Quantum Max Cut on a graph with 9 vertices and 16 edges

On 9 qubits, hᵢⱼ = (1 − SWAPᵢⱼ)/2 projects on a singlet. Bound the top eigenvalue λ of Σ hᵢⱼ over the 16 edges 1–2, 1–4, 1–9, 2–3, 2–8, 3–4, 3–7, 4–5, 4–6, 5–6, 5–7, 5–8, 6–7, 6–9, 7–8, 8–9.

Bounds are rounded outwards (lower ones down, upper ones up). Percentages come from the printed bounds, and the share of λ that the matching achieves is rounded down.

Any state's score bounds λ from below. A maximum cut, {1,3,5,6,8} | {2,4,7,9}, misses 5–6, 5–8, and scores 14/2 as a product state. Singlets on the matching 1–2, 3–7, 4–6, 5–8 leave 1/4 on the other edges, and score 4 + 12/4 = 7.

From above, a star of d edges has Σh ≤ (d+1)/2, so the positive parts of 2⟨h⟩ − 1 form a fractional matching. Its dual, yᵢ + yⱼ ≥ 1 with y = 1/2 on every vertex, gives λ ≤ (16 + 4.5)/2 = 10.25.

Squares of Hermitian operators are nonnegative, and expand by h² = h and {hᵢⱼ, hᵢₖ} = (hᵢⱼ + hᵢₖ − hⱼₖ)/2. Images are under (1 2)(3 9)(4 8)(6 7).
  (2 − (h₁₂ + h₁₄ + h₁₉))² = 4 − 2(h₁₂ + h₁₄ + h₁₉) − 0.5(h₂₄ + h₂₉ + h₄₉), weight 38, 2 images
  (8 − 3(h₁₄ + h₃₄) − 4h₄₅ − 2h₄₆)² = 64 − 25.5(h₁₄ + h₃₄) − 32h₄₅ − 18h₄₆ − 4.5h₁₃ − 6(h₁₅ + h₃₅) − 3(h₁₆ + h₃₆) − 4h₅₆, weight 3, 2 images
  (6 − 3(h₃₇ + h₅₇ + h₆₇) − 2h₇₈)² = 36 − 15(h₃₇ + h₅₇ + h₆₇) − 11h₇₈ − 4.5(h₃₅ + h₃₆ + h₅₆) − 3(h₃₈ + h₅₈ + h₆₈), weight 5, 2 images
  (2 − (h₁₉ + h₆₉ + h₈₉))² = 4 − 2(h₁₉ + h₆₉ + h₈₉) − 0.5(h₁₆ + h₁₈ + h₆₈), weight 38, 2 images
  (3 − 2(h₄₅ + h₄₆ + h₅₆))² = 9 − 6(h₄₅ + h₄₆ + h₅₆), weight 7, 2 images
The weighted sum is ≥ 0, with constant 2×38×4 + 2×3×64 + 2×5×36 + 2×38×4 + 2×7×9 = 1478. Dropping non-edges, each coefficient of −h should reach 152:
  1–2: 2×38×2 = 152
  1–4, 2–8: 38×2 + 3×25.5 = 152.5
  1–9, 2–3: 2×38×2 = 152
  3–4, 8–9: 3×25.5 + 38×2 = 152.5
  3–7, 6–9: 5×15 + 38×2 = 151, short by 1 each
  4–5, 5–8: 3×32 + 5×3 + 7×6 = 153
  4–6, 7–8: 3×18 + 5×11 + 7×6 = 151, short by 1 each
  5–6, 5–7: 3×4 + 5×4.5 + 5×15 + 7×6 = 151.5, short by 0.5 each
  6–7: 2×5×15 = 150, short by 2
Since h ≤ 1, λ ≤ (1478 + 7)/152 < 9.7698.

Diagonalization certifies 8.96676 ≤ λ ≤ 8.96677. Measured from the lower end, the stars are 14% off and these squares 9.0%. At level k of a hierarchy, a semidefinite program finds the best sum of squares of degree-k polynomials in Paulis or swaps:
  Pauli level 1 (20 moments): λ ≤ 13.4020, 49% off
  swap level 1 (218 moments): λ ≤ 9.1909, 2.5% off
  Pauli level 2 (218 moments, 0.2 s): λ ≤ 9.0909, 1.4% off
  swap level 1 plus products of two edges (841 moments, 2 s): λ ≤ 8.96677, <0.001% off

Uncertified ⟨h⟩ at swap level 1 (in brackets, the top eigenstate), for one edge of each symmetry class: 0.67 (0.65) on 1–2, 0.63 (0.65) on 1–4, 0.63 (0.61) on 1–9, 0.63 (0.64) on 3–4, 0.68 (0.65) on 3–7, 0.47 (0.36) on 4–5, 0.54 (0.61) on 4–6, 0.37 (0.30) on 5–6, 0.61 (0.65) on 6–7. The relaxation puts 12.195 on the 36 pairs within {1…9}, where a total spin ≥ 1/2 allows (9 − 1)(9 + 3)/8 = 12. That constraint alone gives 9.1017, closing 40% of the gap.

Total spin 9/2 scores 0. For each lower total spin S, the top eigenvalue, and its bound from swap level 1 with ⟨hS²⟩ = S(S+1)⟨h⟩ imposed:
  S = 7/2, irrep [8,1], dimension 9 − 1 = 8: x/2 ≈ 3.295, where x⁴ − 16x³ + 90x² − 211x + 175 = 0; bound 3.298
  S = 5/2, irrep [7,2], dimension 36 − 9 = 27: 6.002; bound 6.093
  S = 3/2, irrep [6,3], dimension 84 − 36 = 48: 7.867; bound 8.016
  S = 1/2, irrep [5,4], dimension 126 − 84 = 42: 8.967; bound 9.101
Only S = 1/2 has a bound reaching λ.

By the printed squares alone, the matching achieves 7/9.7698 ≥ 71.6% of λ. With an integral matching the star formula would read (16 + 4)/2 = 10, and the squares prove that too.